Weighted clusters for the spin-1/2 Heisenberg model on the square-octagon lattice with centred squares, J = (1, 1, 1)

Spins 1/2 sit on the infinite square-octagon lattice with centred squares. Its 2D cell has five sites (A1 to A4, B), and A3(0,−1) is A3 shifted by (0,−1) cells. Each cell's ten bonds form three symmetry classes:
class 1, J₁ = 1: A1–A2, A1–A4, A2–A3, A3–A4 (making squares)
class 2, J₂ = 1: A1–A3(0,−1), A2–A4(1,0) (making dimers)
class 3, J₃ = 1: A1–B, A2–B, A3–B, A4–B (spokes, making four-arm stars)
H = Σ J Sᵢ·Sⱼ counts each bond once, with ħ = 1. Bound the ground-state energy per site, e.

Bounds are rounded outwards (lower ones down, upper ones up). Unless stated otherwise, gaps and percentages come from the printed numbers.

Let c₁, c₂, c₃ be the means of ⟨S·S⟩ over each class. Then e = 0.8 c₁ + 0.4 c₂ + 0.8 c₃. Adding angular momenta shows c₂ ≥ −3/4 on a bond, 2c₁ + c₂ + c₃ ≥ −3/2 on a four-arm star (A1, A2, A4, B, A3(0,−1)) and c₁ + 2c₃ ≥ −3/4 on a triangle (A1, A4, B). Multiplying by 2/15, 4/15 and 4/15 and summing gives e ≥ −0.7000.

Any state bounds e from above. These repeat a unit along the given cell vectors, perhaps with commuting or disjoint gates on top, so that interval arithmetic can evaluate them on the infinite lattice.
optimized unit | repeated by | e ≤
ten unentangled spins | (1,1) (1,−1) | −0.325 + 10⁻⁶
ten spins with 20 commuting gates exp(−iθSᶻSᶻ), one a bond, in local axes | (1,1) (1,−1) | −0.4541
one 10-site cluster | (1,1) (1,−1) | −0.4570
one 10-site cluster joined by two 4-site and one 2-site gate | (1,1) (1,−1) | −0.4821

For Anderson's cluster bound, spread one cell's total couplings, 4 for c₁, 2 for c₂ and 4 for c₃, over the matching terms in a cluster, to make an operator W. Averaged over its symmetry copies, ⟨W⟩ = 5e in the ground state, so e ≥ λ/5 for its lowest eigenvalue λ. The weights can be tuned, and other terms added with weights that cancel over equivalent places, since neither changes that average. These are six of 50 clusters tried with tuned weights, each the best trade-off of bound and simplicity in its size range, except V, picked as a weaker contrast:
I, A1 with its four neighbours: A1, B, A3(0,−1), A2, A4
II, A1 with its four neighbours and three further sites: A1, B, A3(0,−1), A3, A2, A4, A2(−1,0), A4(1,0)
III, A1 with its four neighbours and six further sites: A1, B, A3(0,−1), A3, B(0,−1), A2, A4, A2(0,−1), A4(0,−1), A2(−1,0), A4(1,0)
IV, A1 with its four neighbours and eight further sites: A1, B, A3(0,−1), A3, B(0,−1), A2, A4, A1(0,−1), A1(0,1), A2(0,−1), A4(0,−1), A2(−1,0), A4(1,0)
V, B with its four neighbours and eight further sites: B, A1, A2, A3, A4, A1(0,1), A2(−1,0), A3(0,−1), A4(1,0), B(1,0), B(−1,0), B(0,1), B(0,−1)
VI, B with its four neighbours and ten further sites: B, A1, A3, A2, A4, A1(0,1), A3(0,−1), A2(−1,0), A4(1,0), B(1,0), B(−1,0), A1(1,0), A1(−1,0), A3(1,0), A3(−1,0)

The table has certified lower bounds on e, with the number of free weights in brackets. The gap is from a row's best bound to the best trial state's energy, relative to that energy's magnitude, 0.4821.
cluster | sites | bonds by class | equal weights | tuned weights | added pair terms | added four-site terms | gap | seconds
I | 5 | 2+1+3 | −0.6916 | −0.5507 (1) | none free | none free | 14% | <0.1
II | 8 | 4+3+4 | −0.5545 | −0.5351 (4) | −0.5326 (9) | −0.5323 (61) | 10% | 0.2
III | 11 | 6+3+7 | −0.6118 | −0.5207 (7) | −0.5178 (16) | −0.5150 (116) | 6.8% | 19
IV | 13 | 8+4+8 | −0.5661 | −0.5188 (10) | −0.5141 (28) | not run | 6.6% | 3
V | 13 | 4+4+8 | −0.7274 | −0.5312 (1) | −0.5311 (2) | none free | 10% | 0.7
VI | 15 | 8+4+10 | −0.6228 | −0.5138 (5) | −0.5105 (14) | not run | 5.9% | 11
On VI, tuned weights close 77% of the gap from −0.6228 and added pair terms 2.3%. The 11 sites of III beat the 13 of V by 0.0161.

Number the sites of VI from 1 to 15. Each row's terms share its weight evenly.
for | terms | equal weight | mean in a ground state of that W | tuned weight
c₁ | 2–4, 2–5, 3–4, 3–5 | 2 | −0.251 | 2.966
c₁ | 8–13, 8–15, 9–12, 9–14 | 2 | −0.445 | 1.034
c₂ | 2–7, 3–6 | 1 | −0.597 | 0.67
c₂ | 4–9, 5–8 | 1 | −0.262 | 1.33
c₃ | 1–2, 1–3 | 0.8 | 0.141 | 1.454
c₃ | 1–4, 1–5 | 0.8 | −0.448 | 1.479
c₃ | 8–11, 9–10 | 0.8 | 0.226 | 0.641
c₃ | 10–12, 10–14, 11–13, 11–15 | 1.6 | −0.500 | 0.426
Equal weights let c₃ be −0.500 on 10–12 but 0.226 on the equivalent 8–11. Tuning gives these two terms the weights 0.11 and 0.32, and both means become −0.159 in a mixture of the tuned W's lowest states. For total Sᶻ = 1/2, 3/2, 5/2, 7/2, 9/2, W's lowest levels are −2.5690, −2.5689, −2.5689, −2.5277, −1.8812, and no other sector goes below the least of them. With these rounded weights, interval Cholesky factorization proves W ≥ −2.5691, so e ≥ −0.5139. The table's −0.5138 comes from a separate certificate, with the weights tuned to seven decimals.

That optimum still tells apart operators that the lattice makes equivalent. Added terms equalize the sets (a), (b) and (c) in turn, each the best of up to four tried, using four of the nine further free weights.
set | added terms | mean just before its turn | weight
(a) | S·S on 2–3 | 0.211 | −0.026
(a) | S·S on 4–5 | 0.192 | −0.13
(a) | S·S on 12–14, 13–15 | 0.250 | 0.156
(b) | S·S on 6–7 | 0.205 | 0.098
(b) | S·S on 8–9 | 0.134 | −0.098
(c) | S·S on 1–12, 1–13, 1–14, 1–15 | −0.053 | −0.039
(c) | S·S on 2–10, 2–11, 3–10, 3–11 | −0.019 | 0.039
The eight earlier weights are now 2.834, 1.166, 0.654, 1.346, 1.421, 1.441, 0.677, 0.461. With this rounding, W ≥ −2.5544, so e ≥ −0.5109, a gain of 0.003. With unrounded weights, the three steps bring 58%, 38% and 4% of the gain. The table's −0.5105 comes from a separate certificate, with all 14 free weights tuned to seven decimals.

The best lower bound is the table's entry for VI with added pair terms, whose certificate isn't printed. So −0.5105 ≤ e ≤ −0.4821, which is 0.1571 to 0.1855 below the unentangled state's −0.325. Diagonalizing 20 sites with periods (2,0) (0,2) gives an uncertified −0.5079.
uncertified mean | optimum of cluster VI | best trial state | difference × coefficient in e
c₁ | −0.2757 | −0.2835 | −0.0062
c₂ | −0.4043 | −0.3535 | 0.0203
c₃ | −0.1603 | −0.1424 | 0.0143
The last column adds up to 0.0284, which is cluster VI's gap.

Retuning cluster IV, without added terms, at other values of J₃ gives these bounds, beside its uncertified means:
J₃ | e ≥ | c₁ | c₂ | c₃
0.25 | −0.4697 | −0.40 | −0.37 | −0.02
0.5 | −0.4772 | −0.38 | −0.39 | −0.05
0.75 | −0.4928 | −0.33 | −0.41 | −0.10
1.25 | −0.5550 | −0.23 | −0.43 | −0.20
1.5 | −0.5987 | −0.18 | −0.44 | −0.23
2 | −0.6982 | −0.12 | −0.46 | −0.26
Used as a trial state at another J₃, the original ground state has energy e + (0.8 c₃)(J₃ − 1), which can't be below that row's bound. Since e ≤ −0.4821, J₃ = 2 gives c₃ ≥ (−0.6982 + 0.4821)/0.8 ≥ −0.271 and J₃ = 0.25 gives c₃ ≤ (−0.4697 + 0.4821)/(−0.6) ≤ −0.020.